The equation of state of the extended Hubbard model on the dimerized chain

Spin-½ electrons move on an infinite one-dimensional lattice with sites A and B in each cell. Each cell's bonds, with the far end's cell offset in brackets, are of two types:
  α (strong): A–B, with t = 1, V = 0.5
  β (weak): B–A(1), with t = 0.8, V = 0.4
Each site has two bonds.

  H = Σ_bonds [−t T_ij + V n_i n_j] + Σ_sites U d_i,

with T_ij = Σ_σ (c†_iσ c_jσ + h.c.), n_i = n_i↑ + n_i↓ and d_i = n_i↑ n_i↓. Here U = 8. Let e(n) be the ground-state energy per site at n electrons per site. What do bounds on it prove about the chemical potential, the charge gap at n = 3/2 and phase separation?

Bounds are rounded outwards (lower ones down, upper ones up), and the lines' intercepts down; a tiny safety margin can shift even round values. Percentages come from the printed numbers.

Lower bounds come from Anderson's argument. In a symmetry-averaged state equivalent terms have equal means, so one cell of H − μ Σ n_i has the same mean as any cluster operator h with the same total coefficient for each type of term. That mean is at least the lowest level of h over all particle numbers. All sites are equivalent. The coefficients are optimized on the sites A0 B0 A1 B1, and then on A0 B0 A1 B1 A2 B2 A3 B3, there with T_ij and S_i·S_j allowed on further pairs (S_i the spin at i), in 7 s a point. Sites are named by position, so B1 is site B of cell 1. Upper bounds are from matrix-product states of bond dimension up to 56. The gap between the two is given relative to the energy that the upper bound gains over uncorrelated sites, filled at random so as to minimize just the on-site terms.

At n = 3/2, with sites numbered from 1 as listed, the coefficients on four sites, at μ = 9.38, round to
  h = −(T_12 + T_34)/2 − 0.8 T_23 + 2.92(d_1 + d_4)/2 + 13.08(d_2 + d_3)/2 + 0.5(n_1 n_2 + n_3 n_4)/2 + 0.4 n_2 n_3 − 3.46(n_1 + n_4)/2 − 15.3(n_2 + n_3)/2.
With 0, 1, 2, … electrons the lowest levels are about 0.00, −8.49, −15.38, −17.33, −19.01, −19.637, −19.659, −19.16, −17.92. The proved minimum gives e ≥ [−19.6588 + 9.38 × 3]/2 = 4.2406.

The table's other lower bounds, including all those on 8 sites, come from separate certificates that are not shown. Unless stated otherwise, what follows uses the better lower bound in each row. Each certificate holds at every density, as a line of slope μ below e(n).
n | lower bound, 4 sites | lower bound, 8 sites | upper bound | uncorrelated sites | gap | the better bound's line
1/4 | −0.4501 | −0.4173 | −0.4052 | 0.0281 | 2.8% | −0.1063 − 1.244n
1/2 | −0.6594 | −0.5925 | −0.5752 | 0.1125 | 2.5% | −0.5915 − 0.002n
3/4 | −0.4472 | −0.3862 | −0.3623 | 0.2531 | 3.9% | −1.5097 + 1.498n
1 | 0.1184 | 0.1468 | 0.1480 | 0.4500 | 0.40% | −4.7492 + 4.896n
7/6 | 1.3564 | 1.3999 | 1.4182 | 1.9458 | 3.5% | −7.7585 + 7.85n
5/4 | 2.0028 | 2.0638 | 2.0877 | 2.7031 | 3.9% | −8.315 + 8.303n
3/2 | 4.2406 | 4.3075 | 4.3248 | 5.0125 | 2.5% | −10.2935 + 9.734n
5/3 | 5.9985 | 6.0254 | 6.0371 | 6.5833 | 2.1% | −11.9213 + 10.768n
7/4 | 6.8999 | 6.9327 | 6.9448 | 7.3781 | 2.8% | −12.6323 + 11.18n
Exactly, e(0) = 0 and e(2) = 9.8.

Since e is convex, its slopes on either side of n lie between those of any chords to a lower and a higher density. The best chords give:
  n = 1/4: μ ≥ (−0.4173 − 0)/0.25 ≥ −1.67 and μ ≤ (−0.5752 + 0.4173)/0.25 ≤ −0.63
  n = 1/2: μ ≥ (−0.5925 + 0.4052)/0.25 ≥ −0.75 and μ ≤ (−0.3623 + 0.5925)/0.25 ≤ 0.93
  n = 3/4: μ ≥ (−0.3862 + 0.5752)/0.25 ≥ 0.75 and μ ≤ (0.1480 + 0.3862)/0.25 ≤ 2.14
  n = 1: μ ≥ (0.1468 + 0.3623)/0.25 ≥ 2.03 and μ ≤ (1.4182 − 0.1468)/(1/6) ≤ 7.63
  n = 7/6: μ ≥ (1.3999 − 0.1480)/(1/6) ≥ 7.51 and μ ≤ (2.0877 − 1.3999)/(1/12) ≤ 8.26
  n = 5/4: μ ≥ (2.0638 − 1.4182)/(1/12) ≥ 7.74 and μ ≤ (4.3248 − 2.0638)/0.25 ≤ 9.05
  n = 3/2: μ ≥ (4.3075 − 2.0877)/0.25 ≥ 8.87 and μ ≤ (6.0371 − 4.3075)/(1/6) ≤ 10.38
  n = 5/3: μ ≥ (6.0254 − 4.3248)/(1/6) ≥ 10.20 and μ ≤ (6.9448 − 6.0254)/(1/12) ≤ 11.04
  n = 7/4: μ ≥ (6.9327 − 6.0371)/(1/12) ≥ 10.74 and μ ≤ (9.8 − 6.9327)/0.25 ≤ 11.47
The charge gap at n = 3/2, the jump of the slope, is at most 10.38 − 8.87 = 1.51. Chords cannot show that it is positive.

If two densities coexist, e is linear between them. That rules out these pairs, and any that enclose them:
  0 and 1/2: mixed with weights 1/2 and 1/2, they have energy at least −0.2963, but e(1/4) ≤ −0.4052;
  1/4 and 3/4: mixed with weights 1/2 and 1/2, they have energy at least −0.4018, but e(1/2) ≤ −0.5752;
  1/2 and 1: mixed with weights 1/2 and 1/2, they have energy at least −0.2229, but e(3/4) ≤ −0.3623;
  3/4 and 7/6: mixed with weights 2/5 and 3/5, they have energy at least 0.6854, but e(1) ≤ 0.1480;
  1 and 5/4: mixed with weights 1/3 and 2/3, they have energy at least 1.4248, but e(7/6) ≤ 1.4182;
  7/6 and 3/2: mixed with weights 3/4 and 1/4, they have energy at least 2.1268, but e(5/4) ≤ 2.0877;
  5/4 and 5/3: mixed with weights 2/5 and 3/5, they have energy at least 4.4407, but e(3/2) ≤ 4.3248;
  3/2 and 7/4: mixed with weights 1/3 and 2/3, they have energy at least 6.0576, but e(5/3) ≤ 6.0371;
  5/3 and 2: mixed with weights 3/4 and 1/4, they have energy at least 6.9690, but e(7/4) ≤ 6.9448.

At a given μ the density minimizes e − μn. A line a + sn and a trial value Φ of e − μn then require a + (s − μ)n ≤ Φ.
  At μ = 1 the state with n = 3/4 reaches −1.1123, so n ≥ (−1.1123 + 0.5915)/(−0.002 − 1) ≥ 0.51 and n ≤ (−1.1123 + 1.5097)/(1.498 − 1) ≤ 0.80.
  At μ = 3.5 the state with n = 1 reaches −3.3520, so n ≥ (−3.3520 + 1.5097)/(1.498 − 3.5) ≥ 0.92 and n ≤ (−3.3520 + 4.7492)/(4.896 − 3.5) ≤ 1.01.
  At μ = 6 the state with n = 1 reaches −5.8520, so n ≥ (−5.8520 + 4.7492)/(4.896 − 6) ≥ 0.99 and n ≤ (−5.8520 + 7.7585)/(7.85 − 6) ≤ 1.04.
  At μ = 8.5 the state with n = 5/4 reaches −8.5373, so n ≥ (−8.5373 + 7.7585)/(7.85 − 8.5) ≥ 1.19 and n ≤ (−8.5373 + 10.2935)/(9.734 − 8.5) ≤ 1.43.